Bose–Hubbard model on the three-dimensional Lieb lattice at filling 1

Each site of the infinite three-dimensional Lieb lattice (A sites at the corners of cubes and B sites on their edges) holds any number of bosons, n = b†b. An A site (1/4 of all) has 6 neighbours, and a B site has 2 neighbours.
H = −Σ_⟨ij⟩ K_ij + Σ u_i, with K_ij = b_i†b_j + h.c. and u = (3/2)n(n − 1).
Bound e, the lowest energy per site at mean density ⟨n⟩ = 1.

Bounds and percentage ranges are rounded outwards (lower ends down, upper ends up). Gaps and other percentages come from the printed numbers.

Anderson's bound writes H as a sum of overlapping cluster Hamiltonians h, each at least its lowest level. A chemical potential handles the density: replacing u by v = u + 0.8n shifts e by 0.8. Each h conserves N = Σ n, so small N can be diagonalized (levels at or near the minimum are rounded down, to certified floors). For the tail of large N, h is bounded by a sum of one-site floors, since ±K_ij ≤ n_i + n_j.
A bond, from A to B, has h = −K₁₂ + (1/6)v₁ + ½v₂. On |0, 2⟩, |1, 1⟩, |2, 0⟩ it is [2.3, −√2, 0; −√2, 8/15, −√2; 0, −√2, 23/30]. For N = 0…4 the lowest levels are 0, −0.742, −1.1152, −1.1152, −0.743. For whole n the floor is 0.25n² − (67/60)n ≥ 0.7n − 49/15 on A and 0.75n² − 1.35n ≥ 0.7n − 1.3 on B, so h ≥ 0.7N − 137/30, which is at least −1.0667 from N = 5 on. So e ≥ −0.8 + 3/2 × (−1.1152) ≥ −2.473.

For the star of bonds around an A site, let h be u + 0.87n at the centre, plus the mean of 3u + 2.61n − 6K over its 6 neighbours. For N = 0…9 the lowest levels are 0, −1.807, −3.105, −4.073, −4.773, −5.231, −5.4591, −5.4586, −5.228, −4.766, and none is below −4.071 from there to N = 13. For whole n the floor is 1.5n² − 6.63n ≥ 1.2n − 9.99 on the centre and 0.75n² − 1.315n ≥ 1.2n − 2.03 on each of 6 tips, so h ≥ 1.2N − 22.17, which is at least −5.37 from N = 14 on. The stars add up to H with u replaced by u + 0.87n, so e ≥ −0.87 + 1/4 × (−5.4591) ≥ −2.235.

Trial states bound e from above. The best Gutzwiller product of one-site states that was found has probabilities P(0), P(1), … ≈ 0.140, 0.408, 0.328, 0.106, 0.017, 0.001, <0.001, … with |⟨b⟩| = 1.18 on A, and 0.329, 0.509, 0.147, 0.014, 0.001, <0.001, … with |⟨b⟩| = 0.88 on B. From its unrounded amplitudes, on-site energy 1.006 and hopping −3.106 give e ≤ −2.100. Products of clusters of 2 and 1 sites, holding 1/6 of the bonds, give −2.106. Those of 4 sites, holding 1/2 of the bonds, give −2.121.

In the table, a cluster's bonds first have equal weights within a class, each with its share of its ends. Then each u, n and bond gets its own weight. The chemical potential is optimized for every entry. Sectors up to the listed N (lower for a row's smaller clusters) are certified one by one, on symmetric states, which hold the lowest level by Perron–Frobenius. A double star is a bond and every bond that touches it. An asterisk means that the tail's floor is reached, so a higher N could do better. Gaps from the reweighted bounds to −2.121 are relative to T = 3.11, the size of the hopping energy in the cluster product.
clusters | sites | N ≤ | states in the largest sector | e ≥ (equal) | e ≥ (reweighted) | gap | seconds
bonds | 2 | 24 | 25 | −2.473 | −2.473 | 11% | 0.1
stars | 7, 3 | 17 | 797 | −2.265 | −2.235 | 3.7% | 0.7
double stars | 8 | 24 | 64061 | −2.232 | −2.221* | 3.2% | 34

For the double stars, leaving the weights of n, of u or of the bonds unoptimized gives −2.222, −2.229 or −2.227. With all weights free, also making equivalent sites agree on every P(n) up to n = 4 adds nothing visible. Thus −2.221 ≤ e ≤ −2.121, and the Gutzwiller bound is too high by 0.67% to 3.9% of T.

With the hopping scaled by s, using reweighted stars:
s | e ≥ | Gutzwiller e ≤ | its largest |⟨b⟩|
1/4 | −0.188 | −0.094 | 0.84
1/2 | −0.747 | −0.642 | 1.05
3/4 | −1.463 | −1.342 | 1.13
5/4 | −3.038 | −2.889 | 1.21
3/2 | −3.856 | −3.697 | 1.23
2 | −5.522 | −5.345 | 1.27
As e is concave in s, the true hopping energy at s = 1 is at least (−5.522 + 2.121)/1 = −3.401 and at most (−2.121 + 0.747)/0.5 = −2.748.